Ground state of 8 particles with the Coulomb repulsion 1/r on a sphere under gravity

8 identical classical particles lie on the sphere ρ² + z² = 1, each with the energy U = (1 + z) (ρ is the distance from the z axis). Each of the 28 pairs adds v = 1/r, with r the straight-line distance. Enclose the lowest energy E₀ over all configurations.

Bounds are rounded outwards (lower ones down, upper ones up). Gaps come from the printed bounds.

The tangent in r² at r = 1.51 gives v ≥ 0.99337 − 0.14523r² (rounded outwards). All points lie in a ball of squared radius 1, so Σ_pairs r² ≤ 64, while U ≥ 0, and E₀ ≥ 18.51.

The best of 600 numerical descents (point group C4v), with its particles grouped by place on the meridian, and with distances and energies from the unrounded positions:
particles | ρ | z | azimuths φ (°) | nearest r | ΣU | Σv within
4 | 0.973 | 0.231 | 0 90 180 270 | 1.17 | 4.9236 | 3.9348
4 | 0.699 | −0.716 | 45 135 225 315 | 0.988 | 1.1377 | 5.4806
Pairs between rows add 11.2462. The total, verified and rounded up, gives E₀ ≤ 26.7229.

Let K(x, x′) = Σ_m K_m(s, s′) cos m(φ − φ′), s being the place on the meridian. If each K_m is a positive semidefinite form in a few functions of s, then Σ_ij K, with i = j included, is a sum of squares. Subtracting it and sharing the one-body terms among the pairs gives E₀ ≥ 28 min [v − 2K(x, x′) + W(x) + W(x′)] with W = [U − K(x, x)]/7. With functions adapted to the trial configuration above, a semidefinite program picks K at sampled positions, and the minimum is then bounded rigorously on small cells that cover all positions. Its dual, the relaxed optimum, is a pair distribution that no configuration need have. The table gives its (uncertified) particle count and mean z in zones cut midway between the rows above, omitting zones with under 0.01 and merging neighbours whose means nearly coincide. Gaps are relative to 8a|v′(a)| = 7.41, with a = 1.08 the median nearest distance.
functions for m = 0, 1, … | relaxed optimum | lower bound | gap | seconds
3 2 | 8 at −0.35 | 24.97 | 24% | 4.5
5 2 1 | 1.98 at 0.49, 6.02 at −0.56 | 26.144 | 7.8% | 4.1
6 3 3 2 1 | 3.82 at 0.18, 4.18 at −0.64 | 26.6232 | 1.3% | 5.6
8 6 4 3 3 2 1 | 4.17 at 0.18, 3.83 at −0.71 | 26.7113 | 0.16% | 5.8
11 8 7 6 5 4 3 3 1 1 | 4.04 at 0.2, 3.96 at −0.7 | 26.7171 | 0.078% | 7.4

A harmonic costs nothing on a thin ring where its own sum vanishes. On the trial's first row of 4, the unrounded angles give Σ_ij cos m(φ − φ′) = 0, 0, 0, 16, 0, 0, 0, 16, 0 for m = 1 to 9. Of the best kernel's gap of 0.0058 (with shares from unrounded values), 49% is the trial's Σ_ij K, led by m = 0 (31%) and m = 4 (18%). Passing from sampled positions to whole cells loses 24%, and the rest is pairs above the minimum.

The number n of particles with z > cos(19π/32) ≈ −0.29 is 4 in the trial and 4.04 in the best kernel's relaxed optimum. Once n is fixed, pairs with two, one or no particles there can have separate minima. For n = 4 a new kernel gives 6 × 0.954183 + 16 × 0.9541912 + 6 × 0.9541812 ≥ 26.7172. One more kernel is made for n = 0 to 3 together and one for n = 5 to 8 together (23 s in all), and each n takes the best bound from any kernel, the earlier ones included:
n | E, at least
0 to 1 | 26.7448
2 | 26.7347
3 | 26.7224
4 | 26.7172
5 | 26.7188
6 | 26.7255
7 to 8 | 26.7316
Bounds above 26.7229 rule out all but n = 3 to 5 for a ground state. In all, 26.7172 ≤ E₀ ≤ 26.7229, a gap of 0.077% against the tangent's 111%.